Three electrons on a ring with two barriers

Three electrons (ħ = m = 1) move in the continuum on a ring of circumference 16, with −8 ≤ x ≤ 8, in the potential v(x) = χ[−1.25, −0.75] + 0.2χ[0.5, 1.5], where χ is 1 on its interval and 0 elsewhere. They have the softened Coulomb repulsion w(r) = 1/√(r² + 0.25) along the chord r = (16/π)|sin(πΔx/16)|. E is the lowest doublet without flux. What does a flux Φ of half a quantum do?

Bounds, including those on w and one-electron levels, are rounded outwards (lower ones down, upper ones up). Gaps come from the printed numbers.

The lowest one-electron levels are:
Φ | orbital | free wavenumber | energy to first order in v | certified at least
0 | 1 | 0 | 0 + 0.044 | 0.017
0 | 2, 3 | ±(1/8)π | 0.077 + 0.044 ± 0.033 | 0.084, 0.144
0 | 4, 5 | ±(1/4)π | 0.308 + 0.044 ± 0.019 | 0.332, 0.373
½ | 1, 2 | ±(1/16)π | 0.019 + 0.044 ± 0.041 | 0.021, 0.067
½ | 3, 4 | ±(3/16)π | 0.173 + 0.044 ± 0.024 | 0.189, 0.245
Dropping w gives E ≥ 2 × 0.017 + 0.084 = 0.118, and w ≥ w(16/π) ≥ 0.195 for each of three pairs raises that to 0.703.

A preliminary trial state gives E ≤ 1.05. Bazley's inequality w ≥ P[P(w + c)⁻¹P]⁻¹P − c holds for any projection P and shift c > 0. If P keeps the orbital products with energy under the cutoff 1.05 + 3c, all others stay at or above 1.05, and a finite matrix gives the bound. Projected singly, the pairs in the orbitals (1,1,2), even or odd under exchange, would trade means for harmonic means:
pair | number | ⟨w⟩ | 1/⟨1/(w + 0.2)⟩ − 0.2
(1,1) even | 1 | 0.548 | 0.385
(1,2) odd | 1.5 | 0.475 − 0.223 ≈ 0.252 | 0.239
(1,2) even | 0.5 | 0.475 + 0.223 ≈ 0.698 | 0.500
First order is about 0.118 + 0.548 + 1.5 × 0.252 + 0.5 × 0.698 ≈ 1.393. The cutoff 1.65 keeps 123 doublets and gives 1.045. The best trial state's main configurations in the first eight orbitals have these uncertified weights.
orbitals | energy | in that matrix's lowest state | in the best trial state
(1,1,2) | 2 × 0.017 + 0.084 = 0.118 | 0.5180 | 0.5106
(1,2,3) | 0.017 + 0.084 + 0.144 = 0.245 | 0.1494 | 0.1493
(2,3,3) | 0.084 + 2 × 0.144 = 0.372 | 0.1274 | 0.1285
(1,2,5) | 0.017 + 0.084 + 0.373 = 0.474 | 0.0552 | 0.0563
(1,3,4) | 0.017 + 0.144 + 0.332 = 0.493 | 0.0524 | 0.0537
(1,1,4) | 2 × 0.017 + 0.332 = 0.366 | 0.0383 | 0.0387
(2,3,5) | 0.084 + 0.144 + 0.373 = 0.601 | 0.0127 | 0.0133
all others | – | 0.0466 | 0.0496

Rayleigh–Ritz gives upper bounds, and gaps are relative to w's effect, 0.928.
c | cutoff | states | lower | upper | gap | time
0.2 | 1.65 | 123 | 1.0452 | 1.0471 | 0.20% | 40 ms
0.7 | 3.15 | 340 | 1.04604 | 1.04664 | 0.065% | 80 ms
2 | 7.05 | 1201 | 1.046377 | 1.046472 | 0.010% | 0.84 s
At the fixed cutoff 3.15, c = 0.035 gives 1.04559, c = 0.35 gives 1.04587, c = 0.7 gives 1.04604 and c = 0.77 gives only the omitted states' 3.15 − 3 × 0.77 = 0.84. Altogether 1.046377 ≤ E ≤ 1.046472.

The same method encloses the other states.
state | bound without w | main orbitals and weight | lower | upper | minus E
lowest quartet at Φ = 0 | 0.245 | (1,2,3), 95% | 1.038574 | 1.038613 | [−0.007898, −0.007764]
lowest doublet at Φ = ½ | 0.109 | (1,1,2), 51% | 1.033107 | 1.033202 | [−0.013365, −0.013175]
lowest quartet at Φ = ½ | 0.277 | (1,2,3), 94% | 1.069110 | 1.069143 | [0.022638, 0.022766]
The flux lowers the ground state by between 0.005372 and 0.005506. The ground state is a quartet at Φ = 0 and a doublet at Φ = ½.

Other repulsions give:
w | ground state at Φ = 0 | at Φ = ½ | shift
0.1/√(r² + 0.25) | doublet [0.24017, 0.24029] | doublet [0.23001, 0.23013] | [−0.01028, −0.01004]
0.25/√(r² + 0.25) | doublet [0.40079, 0.40105] | doublet [0.38996, 0.39022] | [−0.01109, −0.01057]
0.5/√(r² + 0.25) | doublet [0.63371, 0.63441] | doublet [0.62168, 0.62235] | [−0.01273, −0.01136]
1.5/√(r² + 0.25) | quartet [1.41951, 1.41960] | doublet [1.42023, 1.42040] | [0.00063, 0.00089]